Ten spins with all-to-all anisotropic exchange: bounds from sums of squares

Ten spins ½ in a fully symmetric state have ferromagnetic couplings along x and ferromagnetic ones along y, in a field (0, 0, 15). On the 11 states of S = 5, with [S_x, S_y] = iS_z,
H = −S_x² − 2 S_y² − 15 S_z.
Bound the lowest eigenvalue E.

Bounds are rounded outwards (lower ones down, upper ones up). Gaps and percentages come from the printed numbers, unless stated otherwise.

A coherent state along the unit vector n has ⟨S_x²⟩ = 22.5 n_x² + 2.5, so ⟨H⟩ = −22.5 n_x² − 45 n_y² − 75 n_z − 7.5. At n = (0, 0.55, √0.6975), E ≤ −83.749. At the unrounded minimum the curvatures of ⟨H⟩/S are 5.500 and 9.000, so harmonic fluctuations would lower its −83.7500 by (√9.000 − √5.500)²/4, to −83.8572 (uncertified). With m the projection on the unrounded best n, the states m = 4 and 3 lie 7.25 and 15.7 above m = 5, and |⟨5|H|3⟩| ≈ 1.30. Mixing m ≥ 3 gives E ≤ −83.8740, m ≥ 1 gives E ≤ −83.9857 and m ≥ −3 gives E ≤ −84.3206.

Berezin–Lieb. H is an integral over coherent-state projectors, which resolve the identity, of a function found by S_x → 6 n_x and S_x² → 6·6.5 n_x² − 3. So E is at least that function's minimum on the sphere. The function is −39 n_x² − 78 n_y² − 90 n_z + 9. Adding 78 (n² − 1) and completing squares, E ≥ 9 − 78 − 45²/78 ≥ −94.962.

Real squares. Adding 2 times the Casimir S_x² + S_y² + S_z² = 30 gives H + 60 = S_x² + 2 S_z² − 15 S_z. Completing each square, E ≥ −60 − 7.5²/2 ≥ −88.125. Equality would need the sharp values S_x = 0 and S_z = 3.75, against ΔS_x ΔS_y ≥ |⟨S_z⟩|/2 = 1.875.

Complex squares are positive too, and bring in the commutators:
A = 1.01 S_x + 0.1 iS_y, A†A = 1.0201 S_x² + 0.01 S_y² − 0.101 S_z,
B = 2.01 S_z − 7.45, B†B = 4.0401 S_z² − 29.949 S_z + 55.5025.
With 2.01 times the Casimir,
H + 60.3 = 1.01 S_x² + 0.01 S_y² + 2.01 S_z² − 15 S_z = A†A/1.01 + B†B/2.01 + r S_y² − 7.45²/2.01,
where r = 0.01 − 0.1²/1.01 ≈ 9.9×10⁻⁵ > 0. So E ≥ −60.3 − 7.45²/2.01 ≥ −87.914.

Diagonalization gives E ≤ −84.332280, which is about 0.582 below the best coherent state's −83.7500. Gaps are shares of that 0.582. The ground state's unrounded moments give ⟨A†A/1.01⟩ ≈ 0.56, ⟨B†B/2.01⟩ ≈ 3.0 and ⟨r S_y²⟩ ≈ 0.00080. The harmonic estimate is too high by 82%. The best sums of squares of polynomials of degree d in the spin give these bounds, beside the (uncertified) moments of their dual solutions. Each row has its own certificate, which isn't printed, so d = 1 can beat the rounded squares above.
d | operators | E ≥ | gap | ⟨S_x²⟩ | ⟨S_y²⟩ | ⟨S_z²⟩ | ⟨S_z⟩ | time
1 | 4 | −87.907417 | 614% | 0.21 | 16.13 | 13.66 | 3.70 | 20 ms
2 | 9 | −84.337399 | 0.88% | 0.91 | 8.11 | 20.97 | 4.48 | 60 ms
3 | 16 | −84.332285 | 0.00086% | 0.92 | 8.07 | 21.00 | 4.48 | 0.1 s
exact | – | −84.332281 | – | 0.92 | 8.07 | 21.00 | 4.48 | –

For other spins, with the linear terms multiplied by S/5, the energy, that scale and each method's gap are below. The row S = 5 uses the figures above, and the others unrounded ones.
S | E ≤ | scale | Berezin–Lieb | real squares | d = 1 | d = 2
5/2 | −22.902 | 0.363 | 1653% | 449% | 404% | ≤0.01%
5 | −84.332 | 0.582 | 1826% | 652% | 614% | 0.88%
10 | −323.722 | 0.302 | 6752% | 2907% | 2821% | 38%
20 | −1271.648 | 0.110 | 35902% | 16728% | 16466% | 154%